A ladder of bounds on the lowest ¹A₁, ³B₂ and ¹B₂ levels of Be₂H⁷⁺ (isosceles triangle with apex angle 150°, R = 0.8 bohr)

Two electrons move in the continuum around fixed nuclei: Be(1) and Be(2) are each a distance R from H, at an angle of 150°, where R = 0.8. In atomic units Ĥ = h₁ + h₂ + 1/r₁₂, with h = −∇²/2 − 4/r_Be(1) − 1/r_H − 4/r_Be(2). Energies omit the nuclear repulsion, 2·4/0.8 + 16/1.5455 ≈ 20.353. The point group is C2v, with Be(1) at (0, 0.77, −0.02), H at (0, 0, 0.18) and Be(2) at (0, −0.77, −0.02). In each of the sectors ¹A₁ (totally symmetric), ³B₂ (transforming like y) and ¹B₂, the levels are E₀ ≤ E₁ ≤ …, with each multiplet counted once. Enclose E₀.

Bounds are rounded outwards (lower ones and ρ down, upper ones up). Percentage gaps come from the printed numbers.

The simplest bound unites the centres. With the hydrogen-like g_A = −∇²/2 − 9/r_A, h = (4/9)g_Be(1) + (1/9)g_H + (4/9)g_Be(2), so dropping the repulsion and filling each g's shells gives at least −81 for singlets (1s²) and −50.625 for triplets (1s 2s). The states of h below −2.96 are counted by the eigenvalues above 1 of its Birman–Schwinger kernel. Expanding that in 1518 Sturmians, with a bound on the rest, shows that eigenvalue number 16 is at most 0.969, so there are only 15: 7×a₁ + 4×b₂ + 3×b₁ + a₂. Gaussian orbitals |i⟩ approximate those, and 2×a₁ + 3×b₂ + a₂ + b₁ more allow for correlation. Bounds on their residuals prove h ≥ Σ eᵢ|i⟩⟨i| − 2.96(1 − P), where P projects on all 22. These are the main ones used below, with their radius about the centre of charge, their mean inverse distance from each kind of centre (which shows where they sit) and their e:

orbital | √⟨r²⟩ | ⟨1/r_Be(1)⟩ | ⟨1/r_H⟩ | e
1a₁ | 0.813 | 2.22 | 1.45 | −12.146
1b₂ | 0.861 | 2.40 | 1.26 | −11.713
2a₁ | 0.827 | 1.39 | 2.01 | −6.780
3a₁ | 1.09 | 0.97 | 1.10 | −5.757
2b₂ | 1.4 | 0.93 | 0.89 | −4.484

¹A₁ has 9·10/2 (a₁⊗a₁) + 7·8/2 (b₂⊗b₂) + 4·5/2 (b₁⊗b₁) + 2·3/2 (a₂⊗a₂) = 86 configurations. ³B₂ has 9·7 (a₁⊗b₂) + 4·2 (b₁⊗a₂) = 71 configurations. ¹B₂ has 9·7 (a₁⊗b₂) + 4·2 (b₁⊗a₂) = 71 configurations. Without repulsion a configuration has its bare energy, the sum of its e. A state with an electron outside P is only known to lie above −12.146 − 2.96 = −15.106, a ceiling on every bound from these orbitals. Bazley's projection restores part of the repulsion: by Cauchy–Schwarz, 1/r₁₂ is at least the operator that is (Q r₁₂ Q)⁻¹ on a set Q of configurations and 0 elsewhere, so that replacement lowers every level.

Alone in Q, a configuration is lifted by 1/⟨r₁₂⟩, which is less than its true ⟨1/r₁₂⟩, while the others stay at their bare energies. The lowest few are:

sector | configuration | bare | ⟨r₁₂⟩ | bare + 1/⟨r₁₂⟩ | ⟨1/r₁₂⟩
¹A₁ | (1a₁)² | −12.146 − 12.146 = −24.292 | 1.013 | −23.30 | 1.55
¹A₁ | (1b₂)² | −11.713 − 11.713 = −23.426 | 1.054 | −22.48 | 1.64
¹A₁ | 1a₁ 2a₁ | −12.146 − 6.780 = −18.926 | 1.018 | −17.94 | 1.44
¹A₁ | 1a₁ 3a₁ | −12.146 − 5.757 = −17.903 | 1.219 | −17.08 | 1.05
³B₂ | 1a₁ 1b₂ | −12.146 − 11.713 = −23.859 | 1.514 | −23.20 | 0.706
³B₂ | 1b₂ 2a₁ | −11.713 − 6.780 = −18.493 | 1.172 | −17.64 | 1.04
³B₂ | 1b₂ 3a₁ | −11.713 − 5.757 = −17.470 | 1.301 | −16.70 | 0.909
³B₂ | 1a₁ 2b₂ | −12.146 − 4.484 = −16.630 | 1.460 | −15.95 | 0.844
¹B₂ | 1a₁ 1b₂ | −12.146 − 11.713 = −23.859 | 0.5564 | −22.06 | 2.46
¹B₂ | 1b₂ 2a₁ | −11.713 − 6.780 = −18.493 | 1.009 | −17.50 | 1.38
¹B₂ | 1b₂ 3a₁ | −11.713 − 5.757 = −17.470 | 1.278 | −16.69 | 1.00
¹B₂ | 1a₁ 2b₂ | −12.146 − 4.484 = −16.630 | 1.438 | −15.93 | 0.953

With Q made of all configurations of the lowest orbitals (14 s in all), each sector's first two levels are bounded as follows:

orbitals | size of Q in ¹A₁ | E₀ ≥ | E₁ ≥ | size of Q in ³B₂ | E₀ ≥ | E₁ ≥ | size of Q in ¹B₂ | E₀ ≥ | E₁ ≥
1 | 1 | −23.426 | −23.305 | 0 | −23.859 | −18.493 | 0 | −23.859 | −18.493
2 | 2 | −23.329 | −21.924 | 1 | −23.199 | −18.493 | 1 | −22.062 | −18.493
3 | 4 | −23.321 | −21.855 | 2 | −23.180 | −17.608 | 2 | −22.012 | −17.470
4 | 7 | −23.319 | −21.851 | 3 | −23.180 | −17.608 | 3 | −22.010 | −17.452
6 | 12 | −23.308 | −21.840 | 4 | −23.176 | −17.608 | 4 | −21.996 | −17.452
9 | 18 | −23.308 | −21.811 | 13 | −23.173 | −17.591 | 13 | −21.964 | −17.443
15 | 45 | −23.306 | −21.795 | 31 | −23.171 | −17.564 | 31 | −21.947 | −17.397
18 | 60 | −23.295 | −21.758 | 46 | −23.168 | −17.561 | 46 | −21.912 | −17.391
22 | 86 | −23.287 | −21.658 | 71 | −23.164 | −17.522 | 71 | −21.794 | −17.325

For a normalized ψ of K symmetrized correlated Gaussians, λ = ⟨Ĥ⟩ is an upper bound and r = (Ĥ − λ)ψ is the residual. If λ < ρ ≤ E₁, then (Ĥ − E₀)(Ĥ − ρ) ≥ 0, which gives Temple's E₀ ≥ λ − ‖r‖²/(ρ − λ). Even with half its kinetic energy, h is certified to stay above −23. So with T the electrons' kinetic energy and any s > 0, Ĥ + c ≥ (T + s)/2 for c = 46 + s/2. Dividing the product by Ĥ + c discounts the residual's short wavelengths, and gives the weighted bound E₀ ≥ λ − μ(ρ + c)/(ρ − λ) for a certified μ ≥ 2⟨r|(T + s)⁻¹|r⟩. Both norms are rounded up far enough to cover the rounding of λ.

¹A₁ has ρ = −21.658, s = 10 and c = 51:

K | λ | ‖r‖² | μ | Temple's bound | weighted bound | seconds
4 | −23.094 | 92.1 | 0.243 | −87.3 | −28.060 | 0.3
8 | −23.221 | 64.6 | 0.0928 | −64.6 | −24.964 | 0.5
16 | −23.256 | 28.0 | 0.0149 | −40.8 | −23.530 | 1.1
32 | −23.2616 | 14.2 | 0.00197 | −32.12 | −23.2977 | 2.8
64 | −23.26230 | 4.36 | 0.000166 | −25.98 | −23.26534 | 7.5
128 | −23.262356 | 1.53 | 1.46×10⁻⁵ | −24.217 | −23.262624 | 23
256 | −23.2623610 | 0.997 | 2.20×10⁻⁶ | −23.884 | −23.2624013 | 86

In the last row ρ − λ = 1.6043610, so the weighted bound subtracts 2.20×10⁻⁶·29.342/1.6043610 ≤ 0.0000403.

³B₂ has ρ = −17.522, s = 10 and c = 51:

K | λ | ‖r‖² | μ | Temple's bound | weighted bound | seconds
2 | −22.784 | 137 | 0.773 | −48.9 | −27.702 | 0.1
4 | −23.046 | 91.0 | 0.205 | −39.6 | −24.289 | 0.2
8 | −23.136 | 42.6 | 0.0296 | −30.73 | −23.313 | 0.5
16 | −23.1472 | 19.9 | 0.00499 | −26.69 | −23.1769 | 1.2
32 | −23.14912 | 9.21 | 0.000617 | −24.79 | −23.15280 | 2.9
64 | −23.149349 | 3.02 | 5.01×10⁻⁵ | −23.687 | −23.149648 | 8.0
128 | −23.1493665 | 1.45 | 6.17×10⁻⁶ | −23.408 | −23.1494033 | 25

In the last row ρ − λ = 5.6273665, so the weighted bound subtracts 6.17×10⁻⁶·33.478/5.6273665 ≤ 0.0000368.

¹B₂ has ρ = −17.325, s = 10 and c = 51:

K | λ | ‖r‖² | μ | Temple's bound | weighted bound | seconds
4 | −21.422 | 73.9 | 0.222 | −39.5 | −23.247 | 0.3
8 | −21.521 | 42.1 | 0.0589 | −31.6 | −21.994 | 0.5
16 | −21.5459 | 24.2 | 0.0121 | −27.28 | −21.6425 | 1.0
32 | −21.5505 | 10.6 | 0.00172 | −24.06 | −21.5643 | 2.3
64 | −21.55115 | 3.76 | 0.000164 | −22.441 | −21.55246 | 7.2
128 | −21.551206 | 1.52 | 1.66×10⁻⁵ | −21.911 | −21.551339 | 23
256 | −21.5512110 | 0.895 | 3.31×10⁻⁶ | −21.763 | −21.5512374 | 72

In the last row ρ − λ = 4.2262110, so the weighted bound subtracts 3.31×10⁻⁶·33.675/4.2262110 ≤ 0.0000264.

Here are the lower bounds together. In brackets is each one's gap to the best upper bound, relative to the ionization energy (the ion's ground energy, from a separate trial function, less this level's upper bound: −12.141 + 23.262 = 11.121 for ¹A₁, −12.141 + 23.149 = 11.008 for ³B₂, −12.141 + 21.551 = 9.410 for ¹B₂).

method | ¹A₁ | ³B₂ | ¹B₂
united centres | −81 (519%) | −50.625 (250%) | −81 (632%)
bare | −24.292 (9.3%) | −23.859 (6.4%) | −23.859 (25%)
Bazley, one configuration | −23.426 (1.5%) | −23.199 (0.45%) | −22.062 (5.4%)
Bazley, 22 orbitals | −23.287 (0.22%) | −23.164 (0.13%) | −21.794 (2.6%)
Temple | −23.884 (5.6%) | −23.408 (2.3%) | −21.763 (2.3%)
weighted | −23.2624013 (0.00036%) | −23.1494033 (0.00033%) | −21.5512374 (0.00028%)
E₀ ∈ | [−23.2624013, −23.2623610] | [−23.1494033, −23.1493665] | [−21.5512374, −21.5512110]

³B₂ − ¹A₁ is in [0.1129577, 0.1130348], and the first row whose bound on ³B₂ proves that order is "Bazley, one configuration". ¹B₂ − ¹A₁ is in [1.7111236, 1.7111903], and the first row whose bound on ¹B₂ proves that order is "Bazley, one configuration". Adding at least 20.352 for the centres puts ¹A₁ above −2.911, at least 13.089 above separated ground-state Be³⁺ + Be³⁺ + H⁺ (−8 − 8 = −16). Adding at least 20.352 for the centres puts ³B₂ above −2.798, at least 13.202 above separated ground-state Be³⁺ + Be³⁺ + H⁺. The lowest triplet is ³B₂, as the same methods give ³A₁ ≥ −17.938, ³B₁ ≥ −17.067 and ³A₂ ≥ −16.646. The last trial functions have these means, which are not bounds (Σ runs over the electrons, and equivalent centres are averaged):

state | kinetic energy | r₁₂ | 1/r₁₂ | Σ1/r_Be(1) | Σ1/r_H
¹A₁ | 15.006 | 1.46 | 0.791 | 4.537 | 2.761
³B₂ | 15.896 | 1.53 | 0.694 | 4.634 | 2.668
¹B₂ | 13.589 | 0.632 | 2.141 | 4.314 | 2.772